Handy–Bessis bounds for the potential 2/r + 2r − 2r⁴ inside a hard wall at r = 1 (three dimensions, ℓ = 1)

A particle in three dimensions has H = p² + V(r) inside a hard wall at r = 1, with V = 2/r + 2r − 2r⁴ and ħ = 2m = 1. Its angular momentum is ℓ = 1. Bound the lowest level of this sector, E₀.

Bounds, including derived ones, are rounded outwards (lower ones down, upper ones up). Widths and widening factors come from the printed numbers.

The reduced radial function u obeys −u″ + Uu = Eu, with U = 2r⁻² + 2r⁻¹ + 2r − 2r⁴, and vanishes at the origin like r². The lowest state has no node, so μₜ = ∫rᵗ Gu dr, with G = r², are the moments of a positive measure. For a test function Gh, (H − E)Gh = GR with
  R = −h″ − 4r⁻¹h′ + (−2r⁴ + 2r + 2r⁻¹ − E)h.
At E = E₀, ∫GRu dr = −σh(1), where σ = r² |u′| at r = 1. Taking h = rᵗ gives
  −2μₜ₊₄ + 2μₜ₊₁ − Eμₜ + 2μₜ₋₁ − t(t + 3)μₜ₋₂ + σ = 0
With μ₀ = 1, in terms of E, μ₁, μ₋₁, μ₂, μ₃ and μ₄,
  σ = E − 2μ₁ − 2μ₋₁ + 2μ₄
  μ₅ = 1 + 0.5E − μ₁ − 0.5Eμ₁ − 3μ₋₁ + μ₂ + μ₄
  μ₆ = −5 + 0.5E − μ₋₁ − 0.5Eμ₂ + μ₃ + μ₄
  μ₇ = 0.5E − 10μ₁ − μ₋₁ + μ₂ − 0.5Eμ₃ + 2μ₄

Their Hankel matrix must be positive, also when weighted by r⁻¹ − 1. For instance,
  μ₃μ₅ − μ₄² = μ₃ + 0.5Eμ₃ − μ₁μ₃ − 0.5Eμ₁μ₃ + μ₂μ₃ + μ₃μ₄ − 3μ₃μ₋₁ − μ₄² ≥ 0
Where that fails, some h has R > 0 and is not negative at a wall, which the integral above forbids at E₀. At E = 20,
  h = r² − 100r + 100
  h′ = 2r − 100
  h″ = 2
  R = −2r⁶ + 200r⁵ − 200r⁴ + 2r³ − 220r² + 2202r − 2210 + 600r⁻¹
R is positive for 0 < r < 1, with minimum 17 at r ≈ 0.560. As h > 0 too, the local energy E + R/h exceeds E, and E₀ > 20 (Barta).
At E = 24,
  h = −r⁴ + 7r³ − 10.3r² + 1.23r + 3.071
  h′ = −4r³ + 21r² − 20.6r + 1.23
  h″ = −12r² + 42r − 20.6
  R = 2r⁸ − 14r⁷ + 20.6r⁶ − 4.46r⁵ + 31.858r⁴ − 190.6r³ + 291.66r² − 169.978r + 31.756 + 1.222r⁻¹
R is positive for 0 < r < 1, with minimum 0.013 at r ≈ 0.587. Also h > 0, so E₀ > 24.
At E = 25,
  h = r⁴ − 5r³ + 7r² − 2.1r − 0.8996
  h′ = 4r³ − 15r² + 14r − 2.1
  h″ = 12r² − 30r + 14
  R = −2r⁸ + 10r⁷ − 14r⁶ + 6.2r⁵ − 33.2008r⁴ + 141r³ − 217.2r² + 154.7008r − 51.71 + 6.6008r⁻¹
R is positive for 0 < r < 1, with minimum 0.0077 at r ≈ 0.817. Here h(1) = 0.0004, and h changes sign just inside the wall. Kept only where h < 0, so that hR < 0, the test function is a trial state of energy below E, so E₀ < 25.
The table has the best bounds found as more moments are used, each with an exactly checked h. Diagonalization guides the search for E. The interval's width is relative to the first excitation energy in this sector, E₁ − E₀ ≈ 40.4.

moments up to | matrix size | E₀ | width | seconds
r⁴ | 3 | ≥ 1 | — | 0.03
r⁶ | 4 | ≥ 21.9 | — | 0.03
r⁸ | 5 | [24.0, 24.90] | 0.022 | 0.04
r¹⁰ | 6 | [24.6875, 24.703] | 3.8×10⁻⁴ | 0.04
r¹² | 7 | [24.69108, 24.691209] | 3.2×10⁻⁶ | 0.06
r¹⁴ | 8 | [24.6911683, 24.6911701] | 4.5×10⁻⁸ | 0.06

With moments up to r⁸: leaving out the matrix weighted by r⁻¹ − 1 widens the interval to [23.7, 27.1], by a factor of 3.8.

E₀ is concave in the coefficient of r⁴ in V, with slope ⟨r⁴⟩. The same method gives E₀ ≥ 24.581929 at −2.6 and E₀ ≥ 24.800023 at −1.4. The chords to E₀ ≤ 24.6911701 at −2 put ⟨r⁴⟩ in [0.18142, 0.18207], and diagonalization gives 0.18174.

Let E* be the lowest level for ℓ = 2. With test functions r³ h,
  R = −h″ − 6r⁻¹h′ + (−2r⁴ + 2r + 2r⁻¹ − E)h
  −2μₜ₊₄ + 2μₜ₊₁ − Eμₜ + 2μₜ₋₁ − t(t + 5)μₜ₋₂ + σ = 0
  σ = E − 2μ₁ − 2μ₋₁ + 2μ₄
  μ₅ = 1 + 0.5E − μ₁ − 0.5Eμ₁ − 4μ₋₁ + μ₂ + μ₄
  μ₆ = −7 + 0.5E − μ₋₁ − 0.5Eμ₂ + μ₃ + μ₄
At E = 35,
  h = r² − 2.37r + 1.3706
  h′ = 2r − 2.37
  h″ = 2
  R = −2r⁶ + 4.74r⁵ − 2.7412r⁴ + 2r³ − 39.74r² + 87.6912r − 66.711 + 16.9612r⁻¹
R is positive for 0 < r < 1, with minimum 0.018 at r ≈ 0.691. Also h > 0, so E* > 35.
At E = 37.47,
  h = r⁴ − 3.7r³ + 4.27r² − 1.17r − 0.39995
  h′ = 4r³ − 11.1r² + 8.54r − 1.17
  h″ = 12r² − 22.2r + 8.54
  R = −2r⁸ + 7.4r⁷ − 8.54r⁶ + 4.34r⁵ − 44.0701r⁴ + 149.179r³ − 205.7369r² + 140.38r − 47.1338735 + 6.2201r⁻¹
R is positive for 0 < r < 1, with minimum 0.0018 at r ≈ 0.811. Here h(1) = 0.00005, and h changes sign just inside the wall, so E* < 37.47.
Moments up to r¹⁴ put E* in [37.3168962, 37.3169038], and E* − E₀ in [12.6257261, 12.6257355].